Handy–Bessis bounds for a symmetric top in the potential −15 cos²θ, with M = 1 and K = −1

A symmetric top, whose axis is at an angle θ to a field, has H = J² + V with V = −15 cos²θ. Energies are in units of the rotational constant B, and leave out the constant (A − B)K². The angular momentum is M = 1 about the field and K = −1 about the axis, and J is not truncated. Bound the lowest level of this sector, E₀.

Bounds, including derived ones, are rounded outwards (lower ones down, upper ones up). Widths come from the printed numbers.

Let z = cos θ, with a prime for d/dz. The lowest state has no node, so μₜ = ∫zᵗ Gψ dz, with G = (1 − z), are the moments of a positive measure. For a test function Gh, (H − E)Gh = GR with
  R = (z² − 1)h″ + (4z + 2)h′ + (−15z² + 2 − E)h.
At E = E₀, ∫GRψ dz = 0. Taking h = zᵗ gives
  −15μₜ₊₂ + [(t + 1)(t + 2) − E]μₜ + 2tμₜ₋₁ − t(t − 1)μₜ₋₂ = 0
With μ₀ = 1, in terms of E and μ₁,
  μ₂ = (2 − E)/15
  μ₃ = (2 + 6μ₁ − Eμ₁)/15
  μ₄ = (−6 − 14E + E² + 60μ₁)/225
  μ₅ = (52 − 8E + 30μ₁ − 26Eμ₁ + E²μ₁)/225
  μ₆ = (−300 − 234E + 44E² − E³ + 2520μ₁ − 180Eμ₁)/3375

Their Hankel matrix must be positive, also when weighted by 1 − z². For instance,
  μ₂ − μ₁² = (2 − E − 15μ₁²)/15 ≥ 0
  μ₂μ₄ − μ₃² = (−72 − 22E + 16E² − E³ − 240μ₁ − 540μ₁² + 180Eμ₁² − 15E²μ₁²)/3375 ≥ 0
Where that fails, some h has R > 0, which the integral above forbids at E₀. At E = −9,
  h = z² + z + 0.48
  h′ = 2z + 1
  h″ = 2
  R = −15z⁴ − 15z³ + 13.8z² + 19z + 5.28
R is positive for −1 < z < 1. As h > 0 too, the local energy E + R/h exceeds E, and E₀ > −9 (Barta).
At E = −7.27,
  h = z⁶ + 0.5z⁵ + z⁴ − z³ + 1.1z² − 0.614z + 0.433
  h′ = 6z⁵ + 2.5z⁴ + 4z³ − 3z² + 2.2z − 0.614
  h″ = 30z⁴ + 10z³ + 12z² − 6z + 2.2
  R = −15z⁸ − 7.5z⁷ + 48.27z⁶ + 51.635z⁵ − 4.23z⁴ − 20.06z³ − 3.298z² + 2.25222z + 0.58591
R is positive for −1 < z < 1. Also h > 0, so E₀ > −7.27.
At E = −6.8,
  h = −z⁴ + 3z³ + 2z² + 2.2z + 0.15
  h′ = −4z³ + 9z² + 4z + 2.2
  h″ = −12z² + 18z + 4
  R = 15z⁶ − 45z⁵ − 66.8z⁴ + 39.4z³ + 65.35z² + 18.16z + 1.72
R is positive for −1 < z < 1, with minimum 0.054 at z ≈ −0.844. Here h changes sign at z ≈ −0.0724. Kept only where h < 0, so that hR < 0, the test function is a trial state of energy below E, so E₀ < −6.8.
At E = −7.23,
  h = −z⁶ + z⁵ + 2.5z³ − 1.4z² + 1.44z − 0.578
  h′ = −6z⁵ + 5z⁴ + 7.5z² − 2.8z + 1.44
  h″ = −30z⁴ + 20z³ + 15z − 2.8
  R = 15z⁸ − 15z⁷ − 63.23z⁶ − 0.27z⁵ + 61z⁴ + 26.475z³ − 3.252z² − 1.5488z + 0.34506
R is positive for −1 < z < 1, with minimum 0.0031 at z ≈ −0.522. Here h changes sign at z ≈ 0.436, so E₀ < −7.23.
The table has the best bounds found as more moments are used, each with an exactly checked h. Diagonalization guides the search for E. The interval's width is relative to the first excitation energy in this sector, E₁ − E₀ ≈ 9.13.

moments up to | matrix size | E₀ | width | seconds
z² | 2 | [−13.1, 2.1] | 1.7 | 0.05
z⁴ | 3 | [−8.8, −2.3] | 0.71 | 0.04
z⁶ | 4 | [−7.45, −6.93] | 0.057 | 0.05
z⁸ | 5 | [−7.267, −7.235] | 0.0035 | 0.05
z¹⁰ | 6 | [−7.2541, −7.2527] | 1.5×10⁻⁴ | 0.06
z¹² | 7 | [−7.253538, −7.253498] | 4.4×10⁻⁶ | 0.07
z¹⁴ | 8 | [−7.25352049, −7.25351965] | 9.2×10⁻⁸ | 0.09

With moments up to z⁶: without the matrix weighted by 1 − z², only E₀ ≤ −5.6 is found.

Perturbation theory about the free top multiplies its lowest state by 1 + h₁ + h₂ + …, with
  h₁ = −1.5z + 1.5z²
  h₂ = (−333z + 288z² − 450z³ + 225z⁴)/280
Its partial sums, of the terms as rounded, compare with the best bounds on E₀ as follows.

order | energy term | sum | (sum − nearer bound)/(E₁ − E₀)
0 and 1 | −4 | −4.00 | 0.36
2 | −621/140 ≈ −4.44 | −8.44 | −0.13
3 | −873/1400 ≈ −0.62 | −9.06 | −0.20
4 | ≈ 3.49 | −5.57 | 0.18
5 | ≈ 1.17 | −4.40 | 0.31
6 | ≈ −6.12 | −10.52 | −0.36

Let E* be the lowest level for M = 2. With test functions (1 − z)^(3/2) (1 + z)^(1/2) h,
  R = (z² − 1)h″ + (6z + 2)h′ + (−15z² + 6 − E)h
  −15μₜ₊₂ + [(t + 2)(t + 3) − E]μₜ + 2tμₜ₋₁ − t(t − 1)μₜ₋₂ = 0
  μ₂ = (6 − E)/15
  μ₃ = (2 + 12μ₁ − Eμ₁)/15
  μ₄ = (90 − 26E + E² + 60μ₁)/225
At E = 0.1,
  h = z⁴ + 0.7z² − 0.3z + 0.48
  h′ = 4z³ + 1.4z − 0.3
  h″ = 12z² + 1.4
  R = −15z⁶ + 31.4z⁴ + 12.5z³ − 5.27z² − 0.77z + 0.832
R is positive for −1 < z < 1, with minimum 0.040 at z ≈ −0.550. Also h > 0, so E* > 0.1.
At E = 1,
  h = −z⁴ + 5z³ + 3.4z − 1.25
  h′ = −4z³ + 15z² + 3.4
  h″ = −12z² + 30z
  R = 15z⁶ − 75z⁵ − 41z⁴ + 86z³ + 60.75z² + 7.4z + 0.55
R is positive for −1 < z < 1, with minimum 0.17 at z ≈ −0.699. Here h changes sign at z ≈ 0.322, so E* < 1.
Moments up to z¹⁴ put E* in [0.52209361, 0.52209420], and E* − E₀ in [7.77561326, 7.77561469].